The curvature of the energy in N for atoms coupled to cavities on an open chain of three sites

The bonds ⟨ij⟩ are 1–2, 2–3. N bosonic excitations hop by −Σ t(bᵢ†bⱼ + bⱼ†bᵢ). On sites 1 and 3 a two-level atom holds at most one, at energy δ, and elsewhere a cavity holds any number, at energy 0. With E(N) the lowest eigenvalue, is G = E(N + 1) + E(N − 1) − 2E(N) positive?
  (a) N = 3; t = 3; δ = 1
  (b) N = 3; t = 1; δ = −1
  (c) N = 3; t = 3; δ = −2

Bounds are rounded outwards (lower ones down, upper ones up). Percentages come from the rounded numbers as printed.

(a) Take N = 2. Use the symmetric wavefunction ψ of the N positions, labelled by the sites' occupations. A hop from a site with n bosons then carries a factor n. No off-diagonal element is positive, so by Perron–Frobenius some ground state is nonnegative and has every symmetry. Up to the site permutation (1 3), the amplitudes (with their weights) are ψ₁ on 110 (4), ψ₂ on 101 (2), ψ₃ on 020 (1). The weight w counts the configurations that share an amplitude, times N!/Π nᵢ!. H is symmetric for the squared norm Σ wψ², and ⟨H⟩ = Σ wψ(Hψ)/Σ wψ². On the amplitudes, H acts as
  (Hψ)₁ = ψ₁ − 3ψ₂ − 3ψ₃
  (Hψ)₂ = −6ψ₁ + 2ψ₂
  (Hψ)₃ = −12ψ₁
For any positive ψ, the lowest level is a weighted average of the entry-by-entry ratios Hψ/ψ, as the overlap of ψ with that nonnegative ground state shows. So the least ratio is a lower bound (Barta), while ⟨H⟩ is an upper bound. ψ = (17, 12, 31) gives Hψ = (−112, −78, −204), with ratios of about −6.59, −6.5, −6.58. The least gives E(2) ≥ −112/17 ≥ −6.5883, and ⟨H⟩ = (−7616 − 1872 − 6324)/(1156 + 288 + 961) ≤ −6.5746.

Take N = 3. The amplitudes (with their weights) are ψ₁ on 120 (6), ψ₂ on 111 (6), ψ₃ on 030 (1). Now
  (Hψ)₁ = ψ₁ − 6ψ₂ − 3ψ₃
  (Hψ)₂ = −6ψ₁ + 2ψ₂
  (Hψ)₃ = −18ψ₁
ψ = (14, 8, 29) gives Hψ = (−121, −68, −252), with ratios of about −8.64, −8.5, −8.69. The least gives E(3) ≥ −252/29 ≥ −8.6897, and ⟨H⟩ = (−10164 − 3264 − 7308)/(1176 + 384 + 841) ≤ −8.6364.

Take N = 4. The amplitudes (with their weights) are ψ₁ on 130 (8), ψ₂ on 121 (12), ψ₃ on 040 (1). Now
  (Hψ)₁ = ψ₁ − 9ψ₂ − 3ψ₃
  (Hψ)₂ = −6ψ₁ + 2ψ₂
  (Hψ)₃ = −24ψ₁
ψ = (10, 5, 23) gives Hψ = (−104, −50, −240), with ratios of about −10.4, −10, −10.43. The least gives E(4) ≥ −240/23 ≥ −10.4348, and ⟨H⟩ = (−8320 − 3000 − 5520)/(800 + 300 + 529) ≤ −10.3376.

Hence G ≥ −10.4348 − 6.5883 − 2·(−8.6364) = 0.2497 and G ≤ −10.3376 − 6.5746 − 2·(−8.6897) = 0.4672, a range of 61% of the uncertified numerical value 0.359. So G > 0, and at any chemical potential μ strictly between −2.0481 and −1.7984, E − μN is lower at N = 3 than at 2 or 4.

(b) Take N = 2. Up to the site permutation (1 3), the amplitudes (with their weights) are ψ₁ on 110 (4), ψ₂ on 101 (2), ψ₃ on 020 (1). Now
  (Hψ)₁ = −ψ₁ − ψ₂ − ψ₃
  (Hψ)₂ = −2ψ₁ − 2ψ₂
  (Hψ)₃ = −4ψ₁
ψ = (6, 8, 7) gives Hψ = (−21, −28, −24), with ratios of about −3.5, −3.5, −3.43. The least gives E(2) ≥ −7/2 = −3.5, and ⟨H⟩ = (−504 − 448 − 168)/(144 + 128 + 49) = −1120/321 ≤ −3.4890.

Take N = 3. The amplitudes (with their weights) are ψ₁ on 120 (6), ψ₂ on 111 (6), ψ₃ on 030 (1). Now
  (Hψ)₁ = −ψ₁ − 2ψ₂ − ψ₃
  (Hψ)₂ = −2ψ₁ − 2ψ₂
  (Hψ)₃ = −6ψ₁
ψ = (19, 17, 27) gives Hψ = (−80, −72, −114), with ratios of about −4.21, −4.24, −4.22. The least gives E(3) ≥ −72/17 ≥ −4.2353, and ⟨H⟩ = (−9120 − 7344 − 3078)/(2166 + 1734 + 729) = −6514/1543 ≤ −4.2216.

Take N = 4. The amplitudes (with their weights) are ψ₁ on 130 (8), ψ₂ on 121 (12), ψ₃ on 040 (1). Now
  (Hψ)₁ = −ψ₁ − 3ψ₂ − ψ₃
  (Hψ)₂ = −2ψ₁ − 2ψ₂
  (Hψ)₃ = −8ψ₁
ψ = (21, 15, 35) gives Hψ = (−101, −72, −168), with ratios of about −4.81, −4.8, −4.8. The least gives E(4) ≥ −101/21 ≥ −4.8096, and ⟨H⟩ = (−16968 − 12960 − 5880)/(3528 + 2700 + 1225) ≤ −4.8045.

Hence G ≥ −4.8096 − 3.5 − 2·(−4.2216) = 0.1336 and G ≤ −4.8045 − 3.489 − 2·(−4.2353) = 0.1771, a range of 29% of the numerical value 0.150. So G > 0, and at any chemical potential μ strictly between −0.7216 and −0.588, E − μN is lower at N = 3 than at 2 or 4.

(c) Take N = 2. Up to the site permutation (1 3), the amplitudes (with their weights) are ψ₁ on 110 (4), ψ₂ on 101 (2), ψ₃ on 020 (1). Now
  (Hψ)₁ = −2ψ₁ − 3ψ₂ − 3ψ₃
  (Hψ)₂ = −6ψ₁ − 4ψ₂
  (Hψ)₃ = −12ψ₁
ψ = (30, 34, 39) gives Hψ = (−279, −316, −360), with ratios of about −9.3, −9.29, −9.23. The least gives E(2) ≥ −93/10 = −9.3, and ⟨H⟩ = (−33480 − 21488 − 14040)/(3600 + 2312 + 1521) ≤ −9.2840.

Take N = 3. The amplitudes (with their weights) are ψ₁ on 120 (6), ψ₂ on 111 (6), ψ₃ on 030 (1). Now
  (Hψ)₁ = −2ψ₁ − 6ψ₂ − 3ψ₃
  (Hψ)₂ = −6ψ₁ − 4ψ₂
  (Hψ)₃ = −18ψ₁
ψ = (25, 20, 39) gives Hψ = (−287, −230, −450), with ratios of about −11.48, −11.5, −11.54. The least gives E(3) ≥ −150/13 ≥ −11.5385, and ⟨H⟩ = (−43050 − 27600 − 17550)/(3750 + 2400 + 1521) ≤ −11.4978.

Take N = 4. The amplitudes (with their weights) are ψ₁ on 130 (8), ψ₂ on 121 (12), ψ₃ on 040 (1). Now
  (Hψ)₁ = −2ψ₁ − 9ψ₂ − 3ψ₃
  (Hψ)₂ = −6ψ₁ − 4ψ₂
  (Hψ)₃ = −24ψ₁
ψ = (17, 11, 31) gives Hψ = (−226, −146, −408), with ratios of about −13.29, −13.27, −13.16. The least gives E(4) ≥ −226/17 ≥ −13.2942, and ⟨H⟩ = (−30736 − 19272 − 12648)/(2312 + 1452 + 961) ≤ −13.2605.

Hence G ≥ −13.2942 − 9.3 − 2·(−11.4978) = 0.4014 and G ≤ −13.2605 − 9.284 − 2·(−11.5385) = 0.5325, a range of 29% of the numerical value 0.451. So G > 0, and at any chemical potential μ strictly between −2.1978 and −1.7964, E − μN is lower at N = 3 than at 2 or 4.